A lower bound on the ⁵P energy of Fe²²⁺, starting from three moments of the distance between electrons

In Fe²²⁺, N = 4 electrons move around a fixed nucleus of charge Z = 26. In atomic units their nonrelativistic Hamiltonian is H = Σ h_i + Σ 1/r_ij, with h = −½∇² − Z/r and the second sum over the 6 pairs. We bound E, the lowest energy with total spin S = 2, orbital angular momentum L = 1 and even parity, in the continuum and not just in a basis set. H conserves those and the z components of S and L, so we fix them all. States and levels of H always mean those of this sector. Working is shown rounded, but the final bounds have been verified in interval arithmetic from the exact integrals. Bounds on E are rounded outwards, and the windows between them come from the printed numbers. Some other working uses unrounded values, so its last digits may not match, and a number printed as zero may only be small.

Shells and pairs
The levels of h are −Z²/2n², which is −338 for the K shell (1s) and −84.5 for the L shell (2s and 2p). Call everything orthogonal to them external, or X. There h ≥ −Z²/18 = −37.56. All the spins are parallel, so the K shell holds at most one electron. The lowest occupation of the shells is KL³, with a one-electron energy of −(7/8)Z² = −591.5. Its only ⁵P term comes from the configuration 1s 2s 2p².

The mean of any function of r₁₂ in a pair state is a combination of the direct and exchange radial integrals F^k and G^k of its k-th Legendre component. For Z = 1 these are:
integral | r₁₂ | 1/r₁₂ | 1/r₁₂²
F⁰(1s,2s) | 1007/162 | 17/81 | 0.09007
G⁰(1s,2s) | −896/19683 | 16/729 | 512/10935
F⁰(1s,2p) | 2549/486 | 59/243 | 0.08833
G¹(1s,2p) | −896/2187 | 112/2187 | 256/3645
F⁰(2s,2p) | 2001/256 | 83/512 | 17/420
G¹(2s,2p) | −837/256 | 45/512 | 3/56
F⁰(2p,2p) | 1815/256 | 93/512 | 11/210
F²(2p,2p) | −165/256 | 45/512 | 2/21

They scale as 1/Z, Z and Z². Here are the pair states at Z = 26, with the mean number of pairs that the ⁵P term has in each.
pair | number | integrals | ⟨r₁₂⟩ | ⟨1/r₁₂⟩ | ⟨1/r₁₂²⟩
1s2s ³S | 1 | F⁰ − G⁰ | 0.2408 | 4.886 | 29.23
1s2p ³P° | 2 | F⁰ − (1/3)G¹ | 0.2070 | 5.869 | 43.88
2s2p ³P° | 2 | F⁰ − (1/3)G¹ | 0.3425 | 3.453 | 15.29
2p² ³P | 1 | F⁰ − (1/5)F² | 0.2776 | 4.266 | 22.53

The upper bound
Summed over the pairs, the repulsion is 4.886 + 2·5.869 + 2·3.453 + 4.266 = 27.80, so the hydrogenic state has the energy −563.70. With Z − q in place of Z in its orbitals, it has −(7/8)(Z² − q²) + 1.069(Z − q). That is least at q = 0.611, and gives E ≤ −564.03. Hydrogenic orbitals with the separate charges 26 for 1s, 25.3 for 2s and 24.6 for 2p, made orthogonal in order of n, give E ≤ −564.29.

A first lower bound
Bazley's inequality says that 1/r₁₂ ≥ Π(Π r₁₂ Π)⁻¹Π for any projector Π on pair states. For each pair we may choose Π according to where the other electrons are, since that commutes with everything that acts on the pair. Take Π to project on the KL or LL pair states, whichever makes the number of K electrons 1, and Π = 0 if neither does. The resulting Hamiltonian conserves the occupation of the shells. With one K electron, each pair within the K and L shells keeps a repulsion of 1/⟨r₁₂⟩. All other pairs keep nothing.

In KL³ the repulsion kept is 4.152 + 2·4.831 + 2·2.919 + 3.602 = 23.26, which gives an energy of −568.24. In KL²X, the K and L electrons must have spin 3/2. Of such terms, 1s 2s 2p ⁴P° keeps the least repulsion, 4.152 + 4.831 + 2.919 = 11.90. In the same way, each other occupation that occurs in the sector has a floor under its energy.
occupation | one-electron energy ≥ | lowest term | repulsion kept | floor
KL²X | −544.56 | 1s 2s 2p ⁴P° | 11.90 | −532.65
KLX² | −497.61 | 1s 2s ³S | 4.15 | −493.46
L³X | −291.06 | – | 0 | −291.06
L²X² | −244.11 | – | 0 | −244.11
Of the remaining occupations that symmetry doesn't rule out, KX³ has the lowest floor, −450.67.
Every floor is higher, so E ≥ −568.25.

Spending the spare energy
The other occupations have energy to spare, and we can trade it for more repulsion in the lowest one. Write V = 1/r₁₂, W = Π(Π r₁₂ Π)⁻¹Π and Q = 1 − Π. Bazley's inequality loses Δ = ΠVΠ − W. For any operator Y, expanding (1 − r₁₂Y)†V(1 − r₁₂Y) ≥ 0 gives V ≥ Y + Y† − Y†r₁₂Y. With Y = (1 − τ)W + τVΠ, that is V ≥ ΠVΠ − (1 − τ)²Δ + τ(QVΠ + ΠVQ). The last term takes the pair out of Π, and we remove it by completing a square with any κ > 0:
V ≥ ΠVΠ − (1 − τ)²Δ − τ²σ²/κ − κQ, where σ² = ΠV²Π − (ΠVΠ)².
The best τ is Δκ/(Δκ + σ²), which recovers τΔ. In return, a pair that is outside Π now attracts with strength κ. We use this only where the other electrons' shells are those of KL³ less a pair in Π, with its own κ and τ for KL and LL pairs, and keep Bazley's inequality elsewhere.

For example, 1s2p ³P° has Δ = 5.869 − 1/0.2070 = 1.04 and σ² = 43.88 − 5.869² = 9.44. For small κ a class of pairs recovers about κΔ²/σ². Q can be divided as well. Let a pair with both electrons external pay κ′ in place of κ. If σ′² is the share of σ² that comes from such states, then σ²/κ becomes (σ² − σ′²)/κ + σ′²/κ′. Finding σ′² takes further exact integrals, beyond the three moments. Summed over the pairs:
pairs | Δ | σ² | σ′² | Δ²/σ²
KL | 2.81 | 24.2 | 6.59 | 0.33
LL | 1.73 | 11.1 | 4.59 | 0.27

Each other occupation pays for every pair whose removal leaves the same shells as removing a pair from KL³. Its spare energy, the height of its floor above −568.24, has to cover both that payment and the gain in the bound.
occupation | spare energy | payment
KL²X | 35.59 | κ_KL + 2κ_LL
KLX² | 74.79 | κ′_LL
L³X | 277.2 | 3κ_KL
L²X² | 324.1 | κ′_KL

The occupation with the least to spare for each payment is KL²X. A unit of its spare energy buys at first 0.33 from KL pairs or 0.27/2 = 0.14 from LL pairs, if κ′ = κ. We optimize the prices in several forms, to two digits, and note which occupation has the least left over.
form | κ_KL | κ_LL | κ′_KL | κ′_LL | least left over | gain
all equal | 11 | 11 | 11 | 11 | KL²X | 2.59
only KL pairs | 33 | 0 | 33 | 0 | KL²X | 2.23
only LL pairs | 0 | 17 | 0 | 17 | KL²X | 1.26
κ′ = κ in each class | 19 | 6.8 | 19 | 6.8 | KL²X | 2.82
all free | 18 | 6.9 | 320 | 71 | KLX² | 3.17

The proof
KL pairs: σ²/κ is 17.6/18 + 6.59/320 = 1.00, so take τ = 0.74 ≈ 2.81/(2.81 + 1.00). The loss is 0.26²·2.81 + 0.74²·1.00 = 0.738.
LL pairs: σ²/κ is 6.48/6.9 + 4.59/71 = 1.00, so take τ = 0.63 ≈ 1.73/(1.73 + 1.00). The loss is 0.37²·1.73 + 0.63²·1.00 = 0.635.
So KL³ keeps a repulsion of 27.80 − 1.38 = 26.42, for an energy of −565.08. After paying, the lowest other floors are −493.46 − 71 = −564.46 for KLX², −532.65 − 18 − 2·6.9 = −564.45 for KL²X and −244.11 − 320 = −564.11 for L²X².

Result
−565.08 ≤ E ≤ −564.29. The window of 0.79 is 2.8% of the hydrogenic state's repulsion, where Bazley's inequality alone left 3.96.